Ground-state energy in 6 dimensions of jellium with the Riesz repulsion 1/r⁵

Identical classical particles lie in 6 dimensions at mean density 1, with the pair energy v(r) = 1/r⁵. A uniform neutralizing background removes the k = 0 Fourier component. Bound e₀, the infimum of the energy per particle e over all periodic configurations, with any cell and any number of particles in it.

Bounds are rounded outwards (lower ones down, upper ones up). Gaps come from the printed bounds.

The potential is a mixture of Gaussians, v = ∫ exp(−τr²) dμ with dμ = τ^(3/2) dτ/Γ(5/2). Each is positive and has a positive transform, so it contributes at least the larger of 0 and [(π/τ)³ − 1]/2, before the background is subtracted. So split v at τ = π into the narrow part s = Γ(5/2, πr²)/(Γ(5/2) r⁵) and the wide part w, with ŵ(k) = ∫₀^π (π/τ)³ exp(−π²k²/τ) dμ. Poisson summation gives
e = b + ½ Σ n s(r) + ½ Σ m ŵ(k),
where n is the mean number of partners at distance r, m ≥ 0 is the Bragg intensity at |k| > 0 (1 for each reciprocal vector of a lattice), and transforms use exp(−2πik·x). Both sums are nonnegative, as in Onsager's argument, so e₀ ≥ b = [−ŝ(0) − w(0)]/2 ≈ (−26.31895 − 5.26379)/2, which rounds down to −15.79137.

The lowest six of 8 crystals, with both sums taken over all shells and their tails bounded:
crystal | first two r (n) | ½ Σ n s | first two k (m) | ½ Σ m ŵ | e, at most
E₆ | 1.29 (72), 1.825 (270) | 0.6404 | 1.265 (54), 1.55 (72) | 0.4573 | −14.6936
E₆* | 1.265 (54), 1.55 (72) | 0.65297 | 1.29 (72), 1.825 (270) | 0.45158 | −14.6868
D₆⁺ | 1.225 (32), 1.414 (60) | 0.6917 | 1.225 (32), 1.414 (60) | 0.4800 | −14.6196
D₆ | 1.26 (60), 1.782 (252) | 0.7270 | 1.122 (12), 1.375 (64) | 0.5369 | −14.5274
D₆* | 1.122 (12), 1.375 (64) | 0.80279 | 1.26 (60), 1.782 (252) | 0.50498 | −14.4836
A₆ | 1.203 (42), 1.701 (210) | 0.9032 | 1.089 (14), 1.406 (42) | 0.6603 | −14.2278

The sums can't both be small. For any radial Schwartz function g, Σ n g(r) − Σ m ĝ(k) = ĝ(0) − g(0), so g ≤ s and ĝ ≥ −ŵ give Cohn and Kumar's bound e₀ ≥ b + [ĝ(0) − g(0)]/2. One shell, the same in r and k, satisfies this identity for every cubic in x = πr² times e⁻ˣ if 2x² − 15x + 20 = 0 and n = m = eˣ/((2/3)x − 1). The larger root is x = 5.766, so r = 1.3547 and n = 112.22. A cubic can thus gain at most (112.22/2)(0.0091630 + 0.0066482), which rounds up to 0.888. With x = πr² and y = πk², the transform takes x, x², x³ times e⁻ˣ to 3 − y, 12 − 8y + y², 60 − 60y + 15y² − y³ times e⁻ʸ. So
g = (−0.286 + 0.192x + 0.331x² − 0.0466x³) e⁻ˣ has
ĝ = (1.466 − 0.044y − 0.368y² + 0.0466y³) e⁻ʸ.
Interval arithmetic proves both inequalities for this pair, which gains 0.876: e₀ ≥ −14.92.

Optimized polynomials, verified in the same way. Gaps are relative to the correlation energy, 14.69, by which the upper bound undercuts the 0 of uncorrelated particles. The shells (uncertified) are the first with a weight over 0.001 in the relaxed optimum, the cheapest n, m ≥ 0 that obey Poisson's formula to that degree. No configuration need have them.
degree | r (n) | k (m) | lower bound | gap | seconds
3 | 1.355 (112) | 1.355 (112) | −14.905 | 1.4% | 0.05
7 | 1.321 (89), 2 (670) | 1.321 (89), 2 (670) | −14.801 | 0.73% | 0.08
11 | 1.317 (86.1), 1.957 (518) | 1.316 (86.1), 1.957 (518) | −14.7874 | 0.64% | 0.1
19 | 1.315 (85.3), 1.943 (470) | 1.315 (85.3), 1.943 (470) | −14.7837 | 0.61% | 0.1
31 | 1.315 (85.3), 1.942 (467) | 1.315 (85.3), 1.942 (467) | −14.7835 | 0.61% | 0.2
So −14.7835 ≤ e₀ ≤ −14.6936.

On the E₆ crystal, the slack n (s − g)/2 or m (ŵ + ĝ)/2 of the last g is shared as 6.6% at r = 1.29, 13.0% at r = 1.825, 2.8% at r = 2.235, 19.9% at k = 1.265, 53.3% at k = 1.55, 1.6% at k = 2.001 and 2.8% farther out.

With the g of degree 31, Σ n (s − g) is at most twice the gap of 0.0899 in any configuration at least as good as the best crystal here. For r ≤ 1.05, s − g ≥ 0.087, so a particle averages at most 2.1 partners there, where an ideal gas has 6.9.